Order of two Bloch levels at Γ in a tetragonal lattice with space group P4₂cm

A particle in the infinite continuum has H = −∇² + V, with

V = −0.2 C₁ − 0.3 C₂ − 0.2 C₃ + 0.4 C₄
C₁ = cos x + cos y
C₂ = cos 2z
C₃ = sin 2z
C₄ = sin x sin y cos z

The coordinates are the phases bᵢ·r of the cell's reciprocal basis, so ∇² = ∂x² + ∂y² + 0.25∂z², with energies in units of ħ²b₁²/2m. Reciprocal vectors G = (h, j, l) have integer entries, and |G|² = h² + j² + 0.25l².

At Bloch vector k = (0, 0, 0), sector A is even under (x, y, z) → (x, −y, z + π), and odd under (−x, y, z + π). Sector B is even under (−x, y, z + π), and odd under (y, x, z). Bound their lowest levels, E_A and E_B, and Δ = E_B − E_A.

Bounds are rounded outwards (lower ones down, upper ones up), and each term in a sum's upper bound is rounded up. Percentages, and bounds on Δ for this V, come from the printed numbers.

Term by term V ≥ −(0.2×2 + 0.3×1 + 0.2×1 + 0.4×1) = −1.3, and subdividing the cell proves V ≥ v = −0.85.

Sector A has symmetrized waves of kinetic energy 1, 1.25, 1.25, …, of which seven are needed.

function | kinetic energy t | mean square
f₁ = sin x | 1 | 1/2
f₂ = sin y cos z | 1.25 | 1/4
f₃ = sin x cos y | 2 | 1/4
f₄ = sin x sin 2z | 2 | 1/4
f₅ = sin x cos 2z | 2 | 1/4
f₆ = sin 2x | 4 | 1/2
f₇ = cos 2x sin y cos z | 5.25 | 1/8

C₁f₁ = f₃ + (1/2) f₆
C₂f₁ = f₅
C₃f₁ = f₄
C₄f₁ = (1/2) f₂ − (1/2) f₇
Vf₁ = 0.2 f₂ − 0.2 f₃ − 0.2 f₄ − 0.3 f₅ − 0.1 f₆ − 0.2 f₇

So f₁ has energy θ = 1, and squared couplings (after normalization) w₂ = 0.2²/2 = 0.02, w₃ = 0.2²/2 = 0.02, w₄ = 0.2²/2 = 0.02, w₅ = 0.3²/2 = 0.045, w₆ = 0.1² = 0.01 and w₇ = 0.2²/4 = 0.01. Orthogonal to f₁, H ≥ t + v ≥ 1.25 − 0.85 = 0.4. By the Schur complement, any E below 0.4 with Σ w/(t + v − E) ≤ θ − E is a lower bound. At E = 0.36 the sum is 0.02/0.04 + 0.085/0.79 + 0.01/2.79 + 0.01/4.04 ≤ 0.500 + 0.108 + 0.004 + 0.003 = 0.615, and θ − E = 0.64, so E_A ≥ 0.36. Temple's inequality gives nothing from f₁, since 0.4, the bound on the sector's second level, doesn't exceed θ. V averages −0.15 in f₂, so f₁ + u f₂ has energy (1 + 0.2 u + 0.55 u²)/(1 + 0.5 u²), and u = −1 gives E_A ≤ 0.90.

Sector B starts at t = 1, 2, 2, …, of which five are needed.

function | t | mean square
g₁ = cos x − cos y | 1 | 1
g₂ = cos x cos 2z − cos y cos 2z | 2 | 1/2
g₃ = cos x sin 2z − cos y sin 2z | 2 | 1/2
g₄ = cos 2x − cos 2y | 4 | 1
g₅ = sin 2x sin y cos z − sin x sin 2y cos z | 5.25 | 1/4

C₁g₁ = (1/2) g₄
C₂g₁ = g₂
C₃g₁ = g₃
C₄g₁ = (1/2) g₅
Vg₁ = −0.3 g₂ − 0.2 g₃ − 0.1 g₄ + 0.2 g₅

Here θ = 1, and w₂ = 0.3²/2 = 0.045, w₃ = 0.2²/2 = 0.02, w₄ = 0.1² = 0.01 and w₅ = 0.2²/4 = 0.01. E must stay below 2 − 0.85 = 1.15. At E = 0.8 the sum is 0.065/0.35 + 0.01/2.35 + 0.01/3.6 ≤ 0.186 + 0.005 + 0.003 = 0.194, and θ − E = 0.2, so E_B ≥ 0.8. Temple's inequality, with variance Σw = 0.085, gives 1 − 0.085/0.15 ≥ 0.43. V averages 0 in g₂, so g₁ + u g₂ has energy (1 − 0.3 u + u²)/(1 + 0.5 u²), and u = 0.29 gives E_B ≤ 0.96.

So far −0.1 ≤ Δ ≤ 0.6, which leaves the order open. Now let P project on a sector's n functions of least kinetic energy, listed above or not. Ritz's upper bound ignores the rest. Schur's lower bound keeps the couplings to them, but lowers V to −0.85 among them. Aronszajn's lowers W = V + 0.85 ≥ 0 to WP(PWP)⁻¹PW, and also bounds the second level, which Temple's inequality needs.

sector | n | Ritz (upper) | Schur | Aronszajn | Temple | (upper − best lower)/splitting | time
A | 1 | 1.00 | 0.36 | 0.39 | no bound | 476% | 5 ms
A | 3 | 0.90 | 0.69 | 0.72 | 0.14 | 141% | 5 ms
A | 8 | 0.819 | 0.798 | 0.799 | 0.676 | 16% | 5 ms
A | 23 | 0.8061 | 0.8034 | 0.8034 | 0.7745 | 2.1% | 7 ms
A | 55 | 0.8037921 | 0.8037848 | 0.8037849 | 0.8035942 | 0.0056% | 12 ms
A | 123 | 0.80378530 | 0.80378529 | 0.80378529 | 0.80378502 | 7.8×10⁻⁶% | 40 ms
B | 1 | 1.00 | 0.80 | 0.83 | 0.43 | 133% | 4 ms
B | 3 | 0.9388 | 0.9301 | 0.9302 | 0.9152 | 6.7% | 4 ms
B | 9 | 0.9350 | 0.9313 | 0.9313 | 0.9228 | 2.9% | 5 ms
B | 20 | 0.9319051 | 0.9318987 | 0.9318987 | 0.9318522 | 0.0050% | 6 ms
B | 46 | 0.93189917 | 0.93189916 | 0.93189916 | 0.93189910 | 7.8×10⁻⁶% | 13 ms

Hence 0.12811386 ≤ Δ ≤ 0.12811388, and A is lower. The table's percentages take the splitting as 0.12811387. Among all the levels at this k (uncertified), E_A is shared by bands 4 and 5.

First-order perturbation theory gives Δ = 0, missing the splitting. Second order gives 1 − 0.02/0.25 − 0.085/1 − 0.01/3 − 0.01/4.25 ≈ 0.8293 for A, which is provably too high, by about 20% of |Δ|. For B it gives 1 − 0.065/1 − 0.01/3 − 0.01/4.25 ≈ 0.9293, which is provably too low, by about 2.0% of |Δ|.

With λV in place of V, the two unrounded second-order sums predict Δ ≈ 0.1 λ².

λ | predicted | certified Δ
−1 | 0.100 | [0.0581, 0.0582]
0.25 | 0.00625 | [0.00739, 0.00740]
0.5 | 0.0250 | [0.0328, 0.0329]
1 | 0.100 | [0.128, 0.129]
2 | 0.400 | [0.370, 0.371]
4 | 1.60 | [0.865, 0.866]